The 2pπ level of PN²¹⁺ at R = 0.2 bohr

An electron in ℝ³ has H = −½Δ − 15/r_A − 7/r_B in atomic units, with A and B fixed 0.2 apart. In ξ = (r_A+r_B)/0.2 and η = (r_B−r_A)/0.2, 2pπ has axial angular momentum m = 1, no node in ξ and no node in η. We enclose the 2pπ eigenvalue E.

Bounds are rounded outwards (lower ones down, upper ones up). Gaps and percentages come from the printed numbers, unless stated otherwise.

At R = 0 the level is the 2p state of charge 22, at −121/2. At large R, 2pπ becomes A's n = 2 parabolic state with n₁ = 0, n₂ = 0, at −225/8.

With E = −50p², 2r_Ar_B(H−E) splits into
X = −∂(ξ²−1)∂ + 1/(ξ²−1) + p²(ξ²−1) − 4.4ξ on ξ > 1 and Y = −∂(1−η²)∂ + 1/(1−η²) + p²(1−η²) − 1.6η on |η| < 1.
Let α be X's lowest eigenvalue, and β Y's lowest. Both grow with p, and they cancel at the p of 2pπ. So any p and λ with α ≥ λ ≥ −β prove E ≥ −50p², and the reverse inequalities prove the reverse.

For a lower bound take p = 1.025 and λ = −2.67, and put ν = 4.4/2p = 88/41 and x = 2.05(ξ−1). Expand in Laguerre functions, f = √x e^(−x/2) Σ cₖLₖ⁽¹⁾(x), whose squared norms go as the binomials C(k+1,1). X is the diagonal 4.1(k+1) − ν(ν−1) − 4.4, plus D†D with D = x d/dx + x/2 − 47/41, minus 1.025/(x+4.1). D†D is a sum of squares that link neighbouring k. The last term is −1/4 plus more squares, since f²x/(x+4.1) is the minimum of (f−d)² + xd²/4.1 over a second series d with coefficients dₖ. Dropping the squares that reach k ≥ 2 can only lower X + 2.67. It leaves a diagonal tail ≥ 7.85 and this form, exact in the proof and rounded here:
−0.3404c₀² + 7.519c₁² + (0.6463c₀ + 2c₁)² + 0.25(c₀ − d₀)² + 0.5(c₁ − d₁)² + 0.1220(d₀ − d₁)².
Gaussian elimination, here and below on the exact form, gives the pivots 0.372 (d₀), 0.159 (c₀), 0.540 (d₁), 1.48 (c₁). Each negative one counts an eigenvalue under λ, and with no negative pivot, α ≥ −2.67.

On series Σ (2l+1)uₗPₗ⁽¹⁾(η) of associated Legendre functions, Y − 2.67 has the form Σ C(l+1,2)[(2l+1)(l²+l−4.27)uₗ² + 1.6(l+2)(uₗ−uₗ₊₁)² + 1.050625(l+2)(l+3)(uₗ−uₗ₊₂)²/(2l+3)]. Dropping the squares that reach l ≥ 5 leaves a tail ≥ 25.73 and this symmetric 4×4 band matrix:
l | diagonal | to l+1 | to l+2 | pivot
1 | 0.5115 | −4.8 | −2.522 | 0.512
2 | 58.96 | −19.2 | −9.005 | 13.9
3 | 394.4 | −48 | – | 250
4 | 1473 | – | – | 1444
With no negative pivot, β ≥ 2.67 and E ≥ −50(1.025)² ≥ −52.54.

For an upper bound keep every square, but set the coefficients with k ≥ 2 or l ≥ 5 to zero, which can only raise α and β. At p = 1.02, λ = −2.69 and ν = 110/51, X + 2.69 gives
−0.3752c₀² + 7.410c₁² + (0.6569c₀ + 2c₁)² + 2(−0.3431c₁)² + 0.25(c₀ − d₀)² + 0.5(c₁ − d₁)² + 0.1225(d₀ − d₁)² + 0.3676d₁²,
which is about −0.28 at (d₀, c₀, d₁, c₁) = (6, 9, 0, −1), so α < −2.69. Y − 2.69 gives Σ C(l+1,2)[(2l+1)(l²+l−4.29)uₗ² + 1.6(l+2)(uₗ−uₗ₊₁)² + 1.0404(l+2)(l+3)(uₗ−uₗ₊₂)²/(2l+3)], which is about −57 at (u₁, u₂, u₃, u₄) = (100, 9, 1, 0). So β < 2.69 and E < −52.02.

Keeping N Laguerre and L Legendre terms, and tuning p, gives these bounds on E. The spreads are the distances between the two bounds on α, and on β, at the true p.
N | L | α spread | β spread | lower | upper | gap/(−E) | time
0 | 0 | – | – | −88.7 | none | – | 5 ms
2 | 2 | 0.003 | 0.9 | −63.0 | −51.9 | 21% | 7 ms
2 | 4 | 0.003 | 0.0007 | −52.123 | −52.085 | 0.073% | 6 ms
3 | 6 | 0.0001 | 9×10⁻⁸ | −52.0965 | −52.0950 | 0.0029% | 7 ms
4 | 6 | 1×10⁻⁵ | 9×10⁻⁸ | −52.09563 | −52.09549 | 0.00027% | 7 ms
5 | 6 | 2×10⁻⁶ | 9×10⁻⁸ | −52.095556 | −52.095539 | 3.3×10⁻⁵% | 7 ms
6 | 6 | 3×10⁻⁷ | 9×10⁻⁸ | −52.0955481 | −52.0955449 | 6.1×10⁻⁶% | 6 ms
The first row, with no squares, solves 4p + 2.2/p − 4.84/p² = 4.25. With long cuts but one whole group of squares omitted, the bound is −68.0 without 1.6(1−η) (31% too low), −62.3 without p²(1−η²) (20% too low), −54.6 without D†D (4.8% too low) and −52.91 without the differences of the dₖ (1.6% too low).

Uncertified, the eigenfunctions of X and Y for 2pπ have ⟨ξ⟩ = 2.204, ⟨ξ²⟩ = 5.522, ⟨η⟩ = 0.171 and ⟨η²⟩ = 0.224. So ⟨1/r_A⟩ = 10(2.204 + 0.171)/(5.522 − 0.224) = 4.48, ⟨1/r_B⟩ = 10(2.204 − 0.171)/(5.522 − 0.224) = 3.84. Their unrounded values give ⟨−½Δ⟩ = 42.0 and, by the virial theorem, dE/dR = 50.

Changing the number of η nodes from 0, cuts that reach a gap of 0.01% before rounding give:
level | ξ, η nodes | p | N | L | E
2pπ | 0, 0 | 1.0 | 3 | 5 | [−52.097, −52.095]
3dπ | 0, 1 | 0.74 | 4 | 5 | [−27.384, −27.382]
4fπ | 0, 2 | 0.55 | 4 | 6 | [−15.277, −15.276]
5gπ | 0, 3 | 0.44 | 5 | 6 | [−9.7205, −9.7201]
6hπ | 0, 4 | 0.37 | 6 | 7 | [−6.7355, −6.7354]